Charge transfer with three strictly correlated electrons on 6 sites of a body-centred cubic lattice

A finite lattice model has three electrons, at most one per site. With coordinates in units of 1/√3, the sites are A (2,2,0), B (1,1,1), C (3,3,1), D (2,0,2), E (0,2,2), F (2,2,2). The Coulomb pair energy 36/r is rounded to w = 36, 31, 22, 19 at squared distances r² = 1, 4/3, 8/3, 11/3. For 0 ≤ x ≤ 0.9 the mean occupations are ρ = A 0.4, B 0.7, C x, D 0.9 − x, E 0.5, F 0.5. A plan is a mixture of configurations (lists of occupied sites) with these means, and V(x) is the least mean repulsion of any plan.

The pair energies are
   B  C  D  E  F
A 36 36 22 22 31
B    22 36 36 36
C       19 19 36
D          22 31
E             31

Lower bounds. For a potential u on the sites, let c be the least of repulsion minus summed u over the 20 configurations. Averaging over a plan gives V(x) ≥ c + Σ u_i ρ_i(x), a line of slope u_C − u_D. Each u below is optimal at the stated x, and a configuration that attains c is in brackets.
1. At x = 0, u = (17, 45, 0, 17, 17, 26) has c = 94 − 79 = 15 (ABD) and Σuρ = 75.1 − 17x, so V ≥ 90.1 − 17x.
2. At x = 0.9, u = (18, 18, 11, 0, 1, 18) has c = 94 − 47 = 47 (ABC) and Σuρ = 29.3 + 11x, so V ≥ 76.3 + 11x.
3. Lines 1 and 2 cross at x ≈ 0.49, where u = (9, 29, 0, 9, 9, 26) has c = 103 − 64 = 39 (ABF) and Σuρ = 49.5 − 9x, so V ≥ 88.5 − 9x.
4. Lines 2 and 3 cross at x = 0.61, where u = (18, 20, 9, 0, 1, 18) has c = 94 − 47 = 47 (ABC) and Σuρ = 30.7 + 9x, so V ≥ 77.7 + 9x.

Upper bounds. At both ends, and wherever the highest line changes, a plan attains it:
x = 0: 0.4 BDF + 0.3 ADE + 0.1 ABD + 0.1 BDE + 0.1 BEF costs 0.4·103 + 0.3·66 + 0.1·94 + 0.1·94 + 0.1·103 = 90.1.
Lines 1 and 3, x = 1.6/8 = 0.2: 0.3 ADE + 0.2 BCD + 0.2 BDF + 0.2 BEF + 0.1 ABF costs 0.3·66 + 0.2·77 + 0.2·103 + 0.2·103 + 0.1·103 = 86.7.
Lines 3 and 4, x = 10.8/18 = 0.6: 0.4 BCF + 0.3 ADE + 0.2 BCE + 0.1 ABF costs 0.4·94 + 0.3·66 + 0.2·77 + 0.1·103 = 83.1.
Lines 4 and 2, x = 1.4/2 = 0.7: 0.4 BCF + 0.2 ADE + 0.2 BCE + 0.1 ABC + 0.1 AEF costs 0.4·94 + 0.2·66 + 0.2·77 + 0.1·94 + 0.1·84 = 84.
x = 0.9: 0.4 BCF + 0.2 ACE + 0.2 BCE + 0.1 ABC + 0.1 AEF costs 0.4·94 + 0.2·77 + 0.2·77 + 0.1·94 + 0.1·84 = 86.2.
Mixing neighbouring plans attains it in between, so V is exact throughout. Its greatest sag below its end-to-end chord is 4.4, and relative to that the largest gap was 53% with 2 lines and 4.1% with 3.

At a kink two potentials are optimal, so their difference stops a combination of counts n from fluctuating:
x | slope | in every optimal plan
0.2 | −17 → −9 | n(CF) − n(B) = 0
0.6 | −9 → 9 | 18n(AC) + n(EF) = 19
0.7 | 9 → 11 | n(C) − n(B) = 0
For any bias b between −9 and 9, V(x) − bx is least at x = 0.6.